Temple's bound for HeH₄⁵⁺ as a centred tetrahedron

Nucleus 1 (charge 2) is at the origin; nuclei 2–5 (charge 1) are 3 from the origin along (1,1,1), (1,−1,−1), (−1,1,−1) and (−1,−1,1). They are held fixed. An electron in ℝ³, at distances r₁, …, r₅ from them, has H = −½Δ − 2/r₁ − 1/r₂ − 1/r₃ − 1/r₄ − 1/r₅ in atomic units. We enclose its ground energy E from a trial function's mean ⟨H⟩ and variance σ².

Bounds are rounded outwards (lower ones down, upper ones up), and gaps come from the printed numbers. Each basis's ⟨H⟩ and Eckart's numerator are rounded up, and ρ and Eckart's denominator down.

The point group Td makes the sites within {2–5} equivalent. The distances, which the sums use unrounded, are
site | to 1 | to 2 | to 3 | to 4 | to 5 | others' charge/distance, summed | ⟨H⟩ in its 1s orbital
1 | 0 | 3 | 3 | 3 | 3 | 1.33 | −3.33
2 | 3 | 0 | 4.90 | 4.90 | 4.90 | 1.28 | −1.77

The ground state has no node, so the group leaves it unchanged, and all trial functions below are invariant too. If ρ is at most the next level of that symmetry, then ⟨(H−E)(H−ρ)⟩ ≥ 0, so E ≥ ⟨H⟩ − σ²/(ρ − ⟨H⟩) once ⟨H⟩ < ρ. Birman–Schwinger with N Sturmian shells on each of the 5 sites and a bounded tail certifies these floors under the first three such levels:
N | lowest | second | third | time
2 | −5.56 | −3.56 | −2.76 | 20 ms
4 | −3.95 | −2.18 | −1.83 | 10 ms
6 | −3.54 | −1.96 | −1.46 | 20 ms
8 | −3.43 | −1.91 | −1.34 | 30 ms
12 | −3.37 | −1.88 | −1.28 | 90 ms
20 | −3.343 | −1.866 | −1.256 | 3.3 s
So take ρ = −1.87.

As a first trial function u, add up
3e^(−0.4r₁²) + 10e^(−2r₁²) + 7e^(−12r₁²).
With T = −½Δ and V = T − H, normalized u has ⟨T⟩ = 1.85, ⟨V⟩ = 5.16, ‖Tu‖² = 12.53, 2⟨Tu,Vu⟩ = 38.08 and ⟨V²⟩ = 39.92. So ⟨H⟩ is in [−3.32, −3.31] and σ² = ‖Hu‖² − ⟨H⟩² ≈ 12.53 − 38.08 + 39.92 − 10.96, from unrounded integrals, is at most 3.41, which gives E ≥ −3.32 − 3.41/1.44 ≥ −5.69.

Now give each site Gaussians with exponents 0.1×2.5ʲ, j = 0–31 for s, 1–10 for p, 1–6 for d and 2–4 for f, and keep their combinations of that symmetry; the interval integrals take 5.5 s. Temple uses the Ritz vector, and Lehmann's bound is Temple's maximized over the basis, which grows in j or in angular momentum, whichever gives the smaller σ². The split is the percentage of σ² within 0.06 of a site, from 0.06 to 0.6, and beyond 0.6 (uncertified).
basis | size | ⟨H⟩ | σ² ≤ | split | Temple | Lehmann | its gap/(−E)
s, j≤3 | 8 | −3.162 | 4.08 | 40/53/7 | −6.32 | −3.89 | 22%
s, j≤6 | 14 | −3.328 | 2.88 | 88/12/<1 | −5.31 | −3.68 | 11%
s, j≤10 | 22 | −3.333 | 0.571 | 99/1/<1 | −3.73 | −3.48 | 4.4%
s, j≤15 | 32 | −3.3335 | 0.0604 | 99/<1/1 | −3.375 | −3.368 | 1.0%
s, j≤20 | 42 | −3.33351 | 0.00690 | 88/1/11 | −3.3383 | −3.3382 | 0.14%
s, j≤25 | 52 | −3.333518 | 0.00146 | 44/6/50 | −3.33452 | −3.33437 | 0.026%
s, j≤31 | 64 | −3.333518 | 0.000887 | 7/10/83 | −3.33413 | −3.33397 | 0.014%
sp, j≤31 | 74 | −3.333637 | 0.000505 | 13/9/78 | −3.33399 | −3.33392 | 0.0085%
spd, j≤31 | 80 | −3.333685 | 0.000259 | 20/10/70 | −3.33387 | −3.33384 | 0.0046%
spdf, j≤31 | 89 | −3.3337062 | 9.75×10⁻⁵ | 44/10/46 | −3.333773 | −3.333767 | 0.0018%
In the last row Temple's bound is 9.75×10⁻⁵/1.46 ≈ 6.7×10⁻⁵ under ⟨H⟩, and beats the Sturmian floor −3.343.

Raising the top exponent from 954 to 93132 divides σ² by 9.5 and lifts Temple's bound by 0.36, while the unrounded ⟨H⟩ moves by 2×10⁻⁵. A missing cusp costs variance in proportion to (charge × ψ)² at the site. The best ψ has |ψ| = 1.6 at {1} and |ψ| = 0.010 at {2–5}, which, counting every site, predicts shares of 100% and <1%; within 0.06 of the sites, the row s, j≤10 has 100% and <1%. In the row s, j≤6, Lehmann's vector cuts Temple's error, measured from −3.3337062, 5.7-fold although only 23% of it is the wanted state; 75% is the last row's second Ritz state, at −1.86.

Leaving out some of the 89 functions moves the two unrounded bounds as follows:
left out | ⟨H⟩ rises by | Lehmann falls by
j>10 | 2.3×10⁻⁵ | 0.093
exponents up to 0.25 | 0.0011 | 0.00041
p | 4.1×10⁻⁵ | 5.9×10⁻⁵
d | 9.9×10⁻⁶ | 2.6×10⁻⁵
f | 2.1×10⁻⁵ | 6.9×10⁻⁵
those on {1} | 0.88 | 0.19
those on {2–5} | 0.00021 | 0.00013

The second level's floor from N = 2, −3.56, is under E itself and can't serve as ρ. With ρ = −2.18 from N = 4, Temple's last gap would be 8.5×10⁻⁵ in place of 6.7×10⁻⁵. Lehmann's method with two levels under ρ = −1.26 gives E ≥ −3.333749. Its floor for the second level of this symmetry, with the second Ritz value, puts that level in [−1.86166, −1.86155], which is [1.47204, 1.47220] above E. By Eckart's inequality, at most (⟨H⟩ − E)/(ρ − E) ≤ 4.3×10⁻⁵/1.46 ≤ 3.0×10⁻⁵ of the last Ritz vector's squared norm lies outside the true state. Altogether −3.333749 ≤ E ≤ −3.3337062.